Proving the ground-state spin of a seven-site cluster with 13 bonds as the repulsion varies

The seven sites have one orbital each, and the 13 bonds are 1–2–3–4–5, 6–7, 1–3, 1–4, 1–5, 1–6, 1–7, 2–5, 2–7 and 3–6. The Hamiltonian is H = −t Σ hᵢⱼ + U Σ nᵢ↑nᵢ↓, where hᵢⱼ = Σσ (c†ᵢσ cⱼσ + h.c.) hops along a bond. Here t = 1, so energies are in units of t.

E(S) is the finite model's lowest energy with eight electrons and total spin S. Which spin is lowest at each point of 8 ≤ U ≤ 16?

Lower bounds are rounded down, intervals where the spin is proved are rounded inwards, and those that contain a crossing outwards. Percentages come from the printed intervals.

The one-electron levels are −3.917, −1, −0.414, 0.320, 1, 1.598 and 2.414, so eight free electrons close a shell below a gap of 0.680. Values on a grid prove nothing in between, but each E is a minimum of functions linear in U, and so is concave. It therefore lies above the chord through any two lower bounds, between their points, and below the straight line ⟨H(U)⟩ of any one trial state, whose slope is that state's number of doubly occupied sites. The lower bounds below come from verified Cholesky factorizations (the numbers of multiplets are 490 for S = 0 and 588 for S = 1; 0.4 s in all), and the lines from the lowest state at each point, rounded upwards.

U | E(0) ≥ | line above E(0) | E(1) ≥ | line above E(1) | other spins ≥
8 | 3.1676 | −6.2433 + 1.1764U | 3.3489 | −5.8985 + 1.156U | 3.6180
12 | 7.6665 | −5.3833 + 1.0875U | 7.7429 | −4.9075 + 1.0543U | 7.8876
14.5 | 10.3500 | −5.0419 + 1.0616U | 10.3551 | −4.6838 + 1.0372U | 10.4470
16 | 11.9341 | −4.8819 + 1.0511U | 11.9056 | −4.5834 + 1.0306U | 11.9740

The lines above E(0) from U = 8 and 12 meet at U ≈ 9.67379, at a height of 5.1369. The nearest rival chord, under E(1), is at 5.1876 there and clears both ends too, so S = 0 on that whole interval. Between U = 14.5 and 16, the chord under E(1) minus the line −5.0419 + 1.0616U above E(0) goes from 0.0038 to −0.0381, which gives S = 0 from 14.5 up to 14.63. Between U = 16 and 14.5, the chord under E(0) minus the line −4.5834 + 1.0306U above E(1) goes from 0.0279 to −0.0103, which gives S = 1 from 16 down to 14.905. The points were chosen one at a time, each near the middle of a long stretch that was still open. Using every interval's chords and the lines from its two ends, they decide this much:

point added | proved | share of the range left open
8 and 16 | S = 0 on (8, 9.69); S = 1 on (15.58, 16) | 74%
12 | S = 0 on (8, 13.62); S = 1 on (15.24, 16) | 20%
14.5 | S = 0 on (8, 14.63); S = 1 on (14.8, 16) | 2.1%

The singlet and the triplet cross somewhere in 14.63 ≤ U ≤ 14.80. At U = 14.5 their lines' slopes are 1.0616 and 1.0372, so raising U favours the triplet.